Barta's bound for the XXZ model on a gyroelongated pentagonal pyramid

For 11 spins 1/2, H = Σ (−SᵢˣSⱼˣ − SᵢʸSⱼʸ + SᵢᶻSⱼᶻ) over 25 bonds: the path 1–2–…–10, 1–5, 1–6, 1–7, 1–11, 2–7, 2–8, 2–11, 3–8, 3–9, 3–11, 4–9, 4–10, 4–11, 5–10, 5–11, 6–10. Bound the lowest energy E with total Sᶻ = 1/2, and the step from E to the lowest energy with Sᶻ = 3/2.

Bounds are rounded outwards (lower ones down, upper ones up) unless marked “about”. Errors and the step's range come from the printed bounds.

Every exchange element is −1/2, though the graph has odd loops, so E ≥ min Hψ/ψ for any ψ > 0 on the 462 configurations with 5 spins down. If a counts antiparallel bonds, ψ = 1 has Hψ/ψ = 6.25 − a. As a is at most 17 and averages 25×2×5×6/(11×10) = 150/11, −10.75 ≤ E ≤ −7.386.

Take ψ = tᵃ with t = 1.19. Exchanging an antiparallel bond's spins adds −½t^(the change in a) to the diagonal energy. The worst configuration at each a:
a | configurations | down spins of the worst | Hψ/ψ
17 | 25 | {1,3,4,6,8} | −2.25 − ½(3 + 4t⁻¹ + 8t⁻² + 2t⁻³) ≥ −8.849
16 | 50 | {3,6,7,9,11} | −1.75 − ½(t + 5 + 5t⁻¹ + 5t⁻²) ≥ −8.712
15 | 96 | {3,4,6,7,11} | −1.25 − ½(4t + 7 + 4t⁻¹) ≥ −8.811
14 | 105 | {2,3,4,6,11} | −0.75 − ½(2t³ + 2t² + 4t + 2 + 2t⁻² + 2t⁻³) ≥ −8.531
13 | 70 | {2,3,6,8,11} | −0.25 − ½(t⁴ + t³ + 4t² + t + 3 + t⁻¹ + t⁻³ + t⁻⁴) ≥ −7.989
12 | 45 | {1,2,3,6,11} | 0.25 − ½(t⁴ + 2t³ + 4t² + 3t + t⁻¹ + t⁻²) ≥ −7.829
11 | 30 | {1,2,3,4,11} | 0.75 − ½(t⁴ + 6t³ + 2t + 2) ≥ −7.499
10 | 21 | {6…10} | 1.25 − ½(10t³) ≥ −7.176
9 | 15 | {1,2,6,7,11} | 1.75 − ½(5t⁴ + t³ + t² + t + 1) ≥ −5.909
8 | 5 | {1,2,6,7,8} | 2.25 − ½(6t⁴ + 2t³) ≥ −5.452
So E ≥ −8.849. Raising t worsens the row a = 15, and lowering it a = 17. Numerically, those values of a hold 29% and 18% of the true state's weight.

For comparison, H is half the sum of the stars of 4 and 5 bonds around every site, with the minima −(4 + 2)/4 and −(5 + 2)/4, so E ≥ ½(−5×1.5 − 6×1.75) = −9.

The eigenvector certifies −8.24529 ≤ E ≤ −8.24528. Barta's and Rayleigh's bounds, each optimized, with parameters counted after symmetry and errors relative to that upper end:
  tᵃ (1 parameter): −8.814 (6.9%) and −8.219 (0.32%)
  a factor per bond and site (6 parameters): −8.682 (5.3%) and −8.225 (0.25%)
  + pairs at distance 2 (8 parameters): −8.413 (2.0%) and −8.2419 (0.041%)
  + all pairs (8 parameters): −8.413 (2.0%) and −8.2419 (0.041%)
Rayleigh's best t is about 1.267, and at its unrounded value Barta's bound is about −9.0.

With 4 spins down, such functions give [−7.413, −7.2476]. So by them alone the step lies between −7.413 + 8.2419 = 0.8289 and −7.2476 + 8.413 = 1.1654. That sector's eigenvector certifies [−7.24979, −7.24978], and the two eigenvectors narrow the difference to [0.99549, 0.99551].